Lower bounds from smaller clusters, for charges (+2, −2, +1, −1) of masses (10, 3, 1, 1) in a plane

Four point charges move in a continuous plane, with H = Σ pᵢ²/2mᵢ + Σᵢ<ⱼ qᵢqⱼ/rᵢⱼ and ħ = 1. Particles 1 to 4 have charges +2, −2, +1, −1 and masses 10, 3, 1, 1. E is the bottom of the spectrum, at zero total momentum. Labels such as 12 name groups of particles. Bound E by splitting H.

Bounds are rounded outwards (lower ones down, upper ones up). Gaps, and percentages of them, come from the printed numbers.

If H is split into pieces, E is at least the sum of their ground energies. An attraction −g/r with kinetic energy νk²/2, where the momentum k is conjugate to the separation, has the ground energy −2g²/ν. An isolated pair has ν = 1/mᵢ + 1/mⱼ:
attracting pairs | g | ν | energy alone
12 | 4 | 13/30 | −73.85
14 | 2 | 1.1 | −80/11
23 | 2 | 4/3 | −6
34 | 1 | 2 | −1

Drop the repulsions (13, 24) and divide each particle's kinetic energy equally among its attractions. Rounded down, the pairs get ν₁₂ = 0.2166; ν₁₄ = 0.55; ν₂₃ = 2/3; ν₃₄ = 1, so E ≥ −2[16/0.2166 + 4/0.55 + 4/(2/3) + 1/1] ≥ −176.29. Better, particle 1 gives all to 12; 2 gives all to 12; 3 gives 0.8 to 23 and 0.2 to 34; 4 gives 0.8 to 14 and 0.2 to 34. Then ν₁₂ = 13/30; ν₁₄ = ν₂₃ = 0.8; ν₃₄ = 0.4, and E ≥ −2[16/(13/30) + 2 × 4/0.8 + 1/0.4] ≥ −98.85.

At zero total momentum p₁ can be eliminated, and any combination Σcₙpₙ with cⱼ − cᵢ = 1 (and c₁ = 0) is conjugate to the separation of i and j. A semidefinite program picks
k₁₂ = p₂ + 0.303p₃ + 0.217p₄, ν₁₂ = 0.431
k₁₄ = 0.012p₂ + 0.132p₃ + p₄, ν₁₄ = 0.92
k₂₃ = −0.036p₂ + 0.964p₃ + 0.113p₄, ν₂₃ = 0.95
k₃₄ = −0.003p₂ − 0.512p₃ + 0.488p₄, ν₃₄ = 0.614
To three decimals, Σνk² is 0.432p₂² + 1.099p₃² + 1.099p₄² + 0.2p₂·p₃ + 0.2p₂·p₄ + 0.2p₃·p₄, and twice the kinetic energy is 0.433p₂² + 1.1p₃² + 1.1p₄² + 0.2p₂·p₃ + 0.2p₂·p₄ + 0.2p₃·p₄. Unrounded, the latter minus the former is positive semidefinite. So E ≥ −2[16/0.431 + 4/0.92 + 4/0.95 + 1/0.614] ≥ −94.62.

A triple can also keep part of a repulsion. Each takes a positive part of the kinetic form, which fixes its three ν (rounded here, with their shares of the isolated values; the rest of each is spent in triples that lack that pair). Its energy is at least inf (hφ)/φ for its Hamiltonian h and any φ > 0 (Barta). Here log φ is a polynomial of 255 terms in compactified distances, and Bernstein expansions verify the infimum. With optimized shares:
124: potential −2.2/r₁₂ − 1.96/r₁₄ + 1.96/r₂₄, with ν₁₂ = 0.2383 (55%), ν₁₄ = 0.3753 (34%), ν₂₄ = 0.3445 (26%). Its pair 12 alone would have −40.62, and the triple is above −40.846.
123: potential −1.8/r₁₂ − 1.96/r₂₃ + 1.96/r₁₃, with ν₁₂ = 0.1950 (45%), ν₂₃ = 0.4906 (37%), ν₁₃ = 0.2265 (21%). Its pair 12 alone would have −33.23, and the triple is above −33.369.
234: potential −0.04/r₂₃ − 0.48/r₃₄ + 0.04/r₂₄, with ν₂₃ = 0.2964 (22%), ν₃₄ = 0.9599 (48%), ν₂₄ = 0.1955 (15%). Its pair 34 alone would have −0.480, and the triple is above −0.485.
134: potential −0.04/r₁₄ − 0.52/r₃₄ + 0.04/r₁₃, with ν₁₄ = 0.3127 (28%), ν₃₄ = 1.0399 (52%), ν₁₃ = 0.2144 (19%). Its pair 34 alone would have −0.520, and the triple is above −0.528.
So E ≥ −40.846 − 33.369 − 0.485 − 0.528 ≥ −75.23.

From above, the separately calculated fragments 12 + 34 give E ≤ −74.84, which 200 correlated Gaussians don't improve. Relative to that energy:
pieces | E ≥ | gap | seconds
pairs, equal shares | −176.29 | 136% | –
pairs, tuned shares | −98.85 | 32% | –
pairs, mixed momenta | −94.62 | 26% | 0.04
triples | −75.23 | 0.52% | 110
Thus −75.23 ≤ E ≤ −74.84, from the row for triples. Triples close 98% of the gap that pairs leave.

The rest is uncertified. The triples' own trial energies add up to −74.85, so up to about 97% of their gap comes from bounding them, and the rest from the splitting. With the repulsions dropped, the best triples would give about −93.5. The last column is the loss, relative to |E|, of the best splitting without that triple and its copies.
triple | loss without it
124 | 9.3%
123 | 9.2%
234 | under 0.5%
134 | under 0.5%